Shooting with a truncated series for a quadratic-plus-quartic potential in two dimensions

(a) A particle in two dimensions has H = −∇² + V with V = r⁴ − r²/4 (ħ²/2m = 1). E₀ is its lowest energy. Enclose E₀ with a few terms of a Taylor series.
(b) As in (a), with V = r⁴ − r²/2.

Bounds are rounded outwards (lower ones down, upper ones up). Gaps and percentages come from the rounded numbers as printed.

(a) The ground state has no node, so work among radial states. Here ∇²ψ = ψ″ + ψ′/r, with weight r.

Solve (H − E)Pφ = 0 by a series P = Σcₙrⁿ with c₀ = 1, and cut it off, leaving (H − E)Pφ = Rφ. If P > 0 and R ≥ 0, Barta's inequality gives E₀ ≥ E. If R ≤ 0 up to a first zero of P, then Pφ cut off there is a trial state, and E₀ ≤ E.

With E = 2 and φ = e^(−r²/2), n²cₙ = (2n − 4)cₙ₋₂ − (5/4)cₙ₋₄ + cₙ₋₆. So c₂ = 0/4 = 0, c₄ = (−5/4)/16 = −5/64 and c₆ = (−5/8 + 1)/36 = 1/96. Stopping there,
  P = r⁶/96 − 5r⁴/64 + 1 = (r² − 5)²(r²/96 + 5/192) + 67/192 > 0
  R = r¹⁰/96 − 35r⁸/384 + 57r⁶/256 = (1/96)r⁶(r² − 35/8)² + 143r⁶/6144 ≥ 0
so E₀ ≥ 2.

With E = 23/10 and φ = e^(−3r²/4), n²cₙ = (3n − 53/10)cₙ₋₂ − (5/2)cₙ₋₄ + cₙ₋₆. So c₂ = (7/10)/4 = 7/40 and c₄ = (469/400 − 5/2)/16 = −531/6400. Stopping there,
  P(3) = 1 + 63/40 − 43011/6400 < 0
  −R = 531r⁸/6400 − 979r⁶/2560 + 31437r⁴/64000 = (531/6400)r⁴(r² − 7/3)² + 61r⁶/12800 + 2527r⁴/64000 ≥ 0 up to r = 3
so E₀ ≤ 23/10 = 2.3.

So 2.00 ≤ E₀ ≤ 2.30, a gap of 14% of the zero-point energy (2.19). Numerically (uncertified) E₀ ≈ 2.179. On the same scale the lower bound misses it by 8.2%, and the upper by 5.5%.

(b) With E = 5/3 and φ = e^(−r²), n²cₙ = (4n − 17/3)cₙ₋₂ − (9/2)cₙ₋₄ + cₙ₋₆. So c₂ = (7/3)/4 = 7/12 and c₄ = (217/36 − 9/2)/16 = 55/576. Stopping there,
  P = 55r⁴/576 + 7r²/12 + 1 > 0
  R = 55r⁸/576 + 59r⁶/384 + 217r⁴/1728 ≥ 0
so E₀ ≥ 5/3 > 1.66.

With E = 7/3 and φ = e^(−3r²/4), n²cₙ = (3n − 16/3)cₙ₋₂ − (11/4)cₙ₋₄ + cₙ₋₆. So c₂ = (2/3)/4 = 1/6 and c₄ = (10/9 − 11/4)/16 = −59/576. Stopping there,
  P(3) = 1 + 3/2 − 531/64 < 0
  −R = 59r⁸/576 − 1033r⁶/2304 + 653r⁴/864 = (59/576)r⁴(r² − 5/2)² + 49r⁶/768 + 799r⁴/6912 ≥ 0 up to r = 3
so E₀ ≤ 7/3 < 2.34.

So 1.66 ≤ E₀ ≤ 2.34, a gap of 33% of the zero-point energy (2.07). Numerically (uncertified) E₀ ≈ 2.006. On the same scale the lower bound misses it by 17%, and the upper by 16%.